Density-matrix conditions for an 11-site piece of the triangular lattice in the Hubbard model

The sites, with one orbital each, lie on a triangular grid:

 1   2   3   4   5   6
   7   8           9  10
    11

The 16 nearest-neighbour bonds are 1–2–3–4–5–6, 7–8, 9–10, 1–7, 2–7, 2–8, 3–8, 5–9, 6–9, 6–10, 7–11 and 8–11. The Hamiltonian is H = −Σ tᵢⱼhᵢⱼ + U Σ nᵢ↑nᵢ↓, where hᵢⱼ = Σσ (c†ᵢσ cⱼσ + h.c.) hops along a bond. The hopping tᵢⱼ is −1.5 on 2–3 and 3–8, and −1 on the other bonds, with U = 12.

We bound E₀, the lowest energy of this finite lattice model with 10 electrons and any spin, by minimizing ⟨H⟩ under conditions that every two-electron density matrix obeys. The dual solutions are verified in interval arithmetic.

Bounds are rounded outwards (lower ones down, upper ones up). Gaps, gains and their percentages come from the printed numbers.

The one-electron levels are −2.369, −1.708, −1.618, −1.386, −1, −0.572, 0.452, 0.618, 1.281, 2.645 and 3.658, so 10 free electrons close a shell below a gap of 0.428. The best determinant found, which breaks spin symmetry with |n↑ − n↓| up to 0.97, gives E₀ ≤ −4.692 and a Lanczos vector of spin 0 over 213,444 determinants gives E₀ ≤ −5.633, a correlation energy of 0.941.

Averaged over spin rotations and the four permutations of the sites that preserve H, the one- and two-electron density matrices have 1645 distinct entries, which fix ⟨H⟩ and are tied by ⟨Σnᵢ⟩ = 10 and ⟨c†c(Σnᵢ − 10)⟩ = 0. Condition D asks for ⟨A†A⟩ ≥ 0 for every combination A of products cc, which gives blocks of 66 singlet and 55 triplet pairs. Alone, it lets all 45 electron pairs take the ground state of two electrons with the one-body terms divided by 9. That energy is at least −0.4559 for a singlet and −0.4531 for a triplet, so E₀ ≥ 45×(−0.4559) = −20.5155. This puts 7.40 electrons in one orbital.

Q does the same for c†c†, and G for c†c less a constant, with 121 charge and 121 spin operators. T1 and T2 ask for ⟨A†A + AA†⟩ ≥ 0 with A made of ccc or of c†cc, in which three-electron terms cancel. Here their terms lie on at most two sites or on one of the 22 connected triples. Symmetry splits the blocks further.

conditions | largest block | seconds | E₀ ≥ | gap/correlation energy
DQ | 40 | 1.8 | −11.200 | 592%
DG | 69 | 3.4 | −7.972 | 249%
DQG | 69 | 4.0 | −7.705 | 220%
DQG + T1 | 84 | 4.9 | −6.911 | 136%
DQG + T2 terms within a bond | 69 | 4.4 | −7.233 | 170%
DQG + T2 terms on any two sites | 191 | 6.7 | −6.699 | 113%
DQG + T1 + T2 | 260 | 12 | −6.292 | 70%

The optima found violate the missing conditions by these lowest eigenvalues, for A with a unit vector of coefficients over distinct products of spin orbitals.

optimum | Q (singlet, triplet) | G (charge, spin) | T1 (spin ½, 3/2) | T2 (spin ½, 3/2)
D | −3.8, −3.8 | −16, −30 | −3.3, −2.1 | −16, −16
DQ | imposed | −0.86, −0.95 | −0.16, −0.10 | −0.96, −0.97
DG | −0.065, −0.015 | imposed | −0.11, −0.064 | −0.13, −0.094
DQG | imposed | imposed | −0.12, −0.039 | −0.14, −0.10
DQG + T1 | imposed | imposed | imposed | −0.059, −0.077

A most violated T2 operator at the DQG optimum has 0.1%, 73.0% and 26.9% of its weight on one, two and three sites. Of the 1.413 that T1 and T2 gain together, T1 alone brings 56% and T2 within bonds 33%. Taking one block out of DQG lowers its unrounded bound by 2.119 for D's singlets, 0.525 for G's spin block, 0.265 for Q's singlets, 0.100 for G's charge block and 0.027 for D's triplets, and by under 0.001 for Q's triplets. Some of the uncertified optimal moments compare with the symmetry-averaged trial state's as follows.

moment | DQ | DQG | all five | trial state
⟨n₁⟩ | 0.919 | 0.927 | 0.918 | 0.937
⟨n₂⟩ | 0.906 | 0.896 | 0.874 | 0.804
⟨n₃⟩ | 0.897 | 0.883 | 0.852 | 0.801
⟨n₄⟩ | 0.900 | 0.915 | 0.913 | 0.899
⟨n₅⟩ | 0.888 | 0.895 | 0.925 | 0.960
⟨n₁↑n₁↓⟩ | 0.005 | 0.008 | 0.011 | 0.012
⟨n₂↑n₂↓⟩ | 0.009 | 0.015 | 0.023 | 0.017
⟨n₃↑n₃↓⟩ | 0.010 | 0.019 | 0.030 | 0.025
⟨n₄↑n₄↓⟩ | 0.004 | 0.009 | 0.017 | 0.014
⟨n₅↑n₅↓⟩ | 0.006 | 0.011 | 0.023 | 0.024
⟨h₁₂⟩ | −0.810 | −0.551 | −0.524 | −0.426
⟨h₁₇⟩ | −0.878 | −0.554 | −0.492 | −0.507
⟨h₂₃⟩ | −0.848 | −0.659 | −0.668 | −0.615
⟨h₂₇⟩ | −0.387 | −0.425 | −0.433 | −0.335
⟨h₂₈⟩ | −0.401 | −0.362 | −0.379 | −0.494
⟨S₁·S₂⟩ | −0.656 | −0.239 | −0.221 | −0.164
⟨S₁·S₇⟩ | −0.815 | −0.254 | −0.201 | −0.382
⟨S₂·S₃⟩ | −0.564 | −0.207 | −0.178 | −0.066
⟨S₂·S₇⟩ | −0.110 | −0.049 | −0.061 | 0.043
natural occupation 4 | 1.634 | 1.370 | 1.308 | 1.334
natural occupation 5 | 1.147 | 1.103 | 1.086 | 1.013
natural occupation 6 | 1.000 | 1.000 | 0.998 | 1.000
natural occupation 7 | 0.234 | 0.565 | 0.593 | 0.663

As U varies, the first three rungs give these lower bounds.

U | best determinant | trial spin | E₀ ≤ | DQ | DG | DQG | last gap/correlation energy
−4 | −27.489 | 0 | −28.774 | −181.514 | −29.187 | −29.158 | 30%
1 | −13.674 | 0 | −13.810 | −14.333 | −13.919 | −13.865 | 40%
2 | −11.558 | 1 | −12.035 | −13.432 | −12.358 | −12.299 | 55%
4 | −7.993 | 0 | −9.414 | −12.448 | −10.359 | −10.232 | 58%
8 | −5.469 | 0 | −6.727 | −11.595 | −8.630 | −8.421 | 135%
16 | −4.334 | 0 | −5.066 | −10.972 | −7.656 | −7.334 | 310%